Anticommutation bounds for Ising bonds with mixed axes on a 10-site fragment of the face-centred cubic lattice

With Pauli matrices X, Y, Z on 10 sites, H is the sum of
XᵢXⱼ on i–j = 3–6, 3–7, 3–8, 4–5, 4–9, 5–8, 5–9, 6–7, 6–8, 6–10, 8–10
ZᵢZⱼ on i–j = 1–3, 1–5, 2–3, 2–6, 2–7, 3–5, 4–8, 8–9
Bound its lowest eigenvalue E₀.

Bounds, including those on the stars' eigenvalues, are rounded outwards (lower ones down, upper ones up). Percentages come from the printed bounds.

The 19 terms alone give E₀ ≥ −19×1 = −19. If strings P anticommute in pairs, (Σ cP)² = Σ c². Split H into such groups, and add up their minima:
  X₃X₆ + Z₁Z₃ ≥ −√2
  X₃X₇ + Z₂Z₃ ≥ −√2
  X₃X₈ + Z₈Z₉ ≥ −√2
  X₄X₅ + Z₃Z₅ ≥ −√2
  X₄X₉ ≥ −1
  X₅X₈ + Z₄Z₈ ≥ −√2
  X₅X₉ + Z₁Z₅ ≥ −√2
  X₆X₇ + Z₂Z₇ ≥ −√2
  X₆X₈ ≥ −1
  X₆X₁₀ + Z₂Z₆ ≥ −√2
  X₈X₁₀ ≥ −1
So E₀ ≥ −8×√2 − 3×1 ≥ −14.314.

Halving some terms between two groups does better:
  X₃X₆ + 0.5Z₂Z₆ ≥ −√1.25
  X₃X₇ + Z₂Z₃ ≥ −√2
  X₃X₈ + Z₁Z₃ ≥ −√2
  X₄X₅ + Z₃Z₅ ≥ −√2
  X₄X₉ + 0.5Z₄Z₈ ≥ −√1.25
  X₅X₈ + 0.5Z₁Z₅ ≥ −√1.25
  X₅X₉ + 0.5Z₁Z₅ ≥ −√1.25
  X₆X₇ + Z₂Z₇ ≥ −√2
  X₆X₈ + Z₈Z₉ ≥ −√2
  X₆X₁₀ + 0.5Z₂Z₆ ≥ −√1.25
  X₈X₁₀ + 0.5Z₄Z₈ ≥ −√1.25
So E₀ ≥ −6×√1.25 − 5×√2 ≥ −13.780.

Or split H into stars, each with half of each of one site's bonds. Their lowest eigenvalues are at least −1 for {1,10}, −1.5 for {2}, −2.122 for {3}, −1.119 for {4,7,9}, −1.803 for {5}, −2.062 for {6} and −2.237 for {8}, so E₀ ≥ −15.081.

From above, take a stabilizer state with X₄X₉ = X₅X₈ = X₅X₉ = X₈X₁₀ = Z₁Z₃ = Z₂Z₃ = Z₂Z₆ = Z₂Z₇ = −1. Then X₄X₅ = X₄X₉·X₅X₉ = +1 (frustrated). The other 10 terms average 0, as each anticommutes with one of these (X₃X₆ with Z₁Z₃, X₃X₇ with Z₁Z₃, X₃X₈ with Z₁Z₃, X₆X₇ with Z₂Z₆, X₆X₈ with Z₂Z₆, X₆X₁₀ with Z₂Z₆, Z₁Z₅ with X₅X₈, Z₃Z₅ with X₅X₈, …). So E₀ ≤ −8×1 + 1 = −7.

Diagonalization certifies −8.41142 ≤ E₀ ≤ −8.41141. Relative to that upper bound, the groups are 64% off, the stars 79% and the stabilizer state 17%. A moment bound minimizes ⟨H⟩ requiring only ⟨O†O⟩ ≥ 0, for O in the span of 1 and:
  the 30 single Paulis (47 moments after symmetry): E₀ ≥ −12.865, 53% off
  the 19 terms, knowing only which anticommute (Lovász): E₀ ≥ −13.603, 62% off
  the terms, with their true products (113 moments): E₀ ≥ −9.029, 7.3% off
  + all strings on a site or bond (435 moments, 0.2 s): E₀ ≥ −8.573, 1.9% off
  + products of touching terms (603 moments, 0.4 s): E₀ ≥ −8.4179, 0.077% off
  + products of any two terms (1323 moments, 3 s): E₀ ≥ −8.41142, <0.001% off

Uncertified means of each type of term:
term | Lovász | last relaxation | a ground state
XX | −0.809 | −0.338 | −0.338
ZZ | −0.588 | −0.586 | −0.586